Diffusion coefficient of an exclusion process whose hops depend on four neighbours

Each site of an infinite chain is empty (0) or holds a particle (1). Strings of adjacent sites change at these rates:
001000 ⇌ 000100: 3 both ways
001001 ⇌ 000101: 3 both ways
001010 ⇌ 000110: 5 both ways
001011 ⇌ 000111: 3 both ways
011000 ⇌ 010100: 5 both ways
011001 ⇌ 010101: 5 both ways
011010 ⇌ 010110: 1 both ways
011011 ⇌ 010111: 3 both ways
101000 ⇌ 100100: 3 both ways
101001 ⇌ 100101: 3 both ways
101010 ⇌ 100110: 5 both ways
101011 ⇌ 100111: 3 both ways
111000 ⇌ 110100: 3 both ways
111001 ⇌ 110101: 3 both ways
111010 ⇌ 110110: 3 both ways
In equilibrium the sites are independent, and 0, 1 have probabilities 1/4, 3/4. Particles are conserved, so there is no gap: if nothing else is conserved, hydrodynamics predicts that a wave of small wave number k relaxes at the rate Dk². Bound the Green–Kubo coefficient D.

Bounds are rounded outwards (lower ones down, upper ones up). Percentages come from the printed bounds, and the one after “at least” is rounded down.

The density is 3/4, and the particle number's variance per site is χ = 3/16. By the Varadhan–Spohn formula, Dχ is the infimum of ΣPc(d + δG)². The sum is over the forward moves, of probability P, rate c and particle displacement d, and δG is the change in any weighted count G of local patterns. G = 0 gives Dχ ≤ (3/4096)(3) + (9/4096)(3) + (9/4096)(5) + (27/4096)(3) + (9/4096)(5) + (27/4096)(5) + (27/4096) + (81/4096)(3) + (9/4096)(3) + (27/4096)(3) + (27/4096)(5) + (81/4096)(3) + (27/4096)(3) + (81/4096)(3) + (81/4096)(3) = 1665/4096, so D ≤ 555/256.

Upper bounds. Let N count a pattern, with * for any site. Scaling one count optimally removes b²/A, where b = ΣPc·d·δG and A = ΣPc·δG². For G = N(1*11) − N(11*1), the flux Pc, in units of 1/32768, splits by (d, δG) as (1, −1): 3213, (1, 0): 7704, (1, 1): 2025, (1, 2): 378. The distinct gains from a pattern of up to 5 sites that contains no 0, alone or less its mirror image:
G | b | A | D ≤
N(1*11) | −27/4096 | 0.1360 | 2.167
N(1**11) | 81/65536 | 0.4237 | 2.168
N(1*111) | −243/65536 | 0.1835 | 2.168
N(1*11) − N(11*1) | −27/2048 | 0.2060 | 2.164
N(1**11) − N(11**1) | 81/32768 | 0.1518 | 2.168
N(1*111) − N(111*1) | −243/32768 | 0.1766 | 2.167

Lower bounds. Take other reversible rates a, of either sign, on the same moves, such that forward minus backward rates in a window equal h(window less its last site) − h(window less its first). Then ΣPa·δG = 0 for every G, and Cauchy–Schwarz gives Dχ ≥ (ΣPad)²/Σ(Pa²/c).
With each rule padded to 6 sites, take a = 6 for 001000→000100, 7 for 001001→000101, 8 for 001010→000110, 5 for 001011→000111, 8 for 011000→010100, 9 for 011001→010101, 6 for 011010→010110, 3 for 011011→010111, 7 for 101000→100100, 8 for 101001→100101, 9 for 101010→100110, 6 for 101011→100111, 5 for 111000→110100, 6 for 111001→110101, 3 for 111010→110110. Then h = 6[**1**] + [**1*1] + 2[**11*] − 4[**111] − [*1**1] − [*1*1*] + 4[*1*11] + 2[*11**] − 4[*111*] − [1**1*] + [1*1**] + 4[11*1*] − 4[111**], where brackets test a pattern. So Dχ ≥ (45/64)²/(7329/5120), and D ≥ 1.841.

Optimizing over all patterns, or all such rates, within a window:
sites | independent choices of a | D ≥ | D ≤ | seconds
2 | – | – | 2.168 | <0.01
3 | – | – | 2.168 | <0.01
4 | – | – | 2.164 | <0.01
5 | – | – | 2.164 | 0.01
6 | 3 | 1.842 | 2.088 | 0.06
7 | – | – | 2.084 | 0.2
8 | 8 | 1.857 | 2.081 | 0.9
10 | 27 | 2.016 | – | 2

So 2.016 ≤ D ≤ 2.081, a width of 3.1% of the upper bound. The uncorrelated estimate G = 0 is too high by at least 4.1%. With the same rates at other densities (a on 8 sites, G on 7):
density | bound from G = 0 | D ≥ | D ≤
1/4 | 3.481 | 3.365 | 3.419
1/2 | 3.188 | 2.887 | 3.090
9/10 | 1.052 | 0.9288 | 1.022
27/28 | 0.4088 | 0.3842 | 0.4034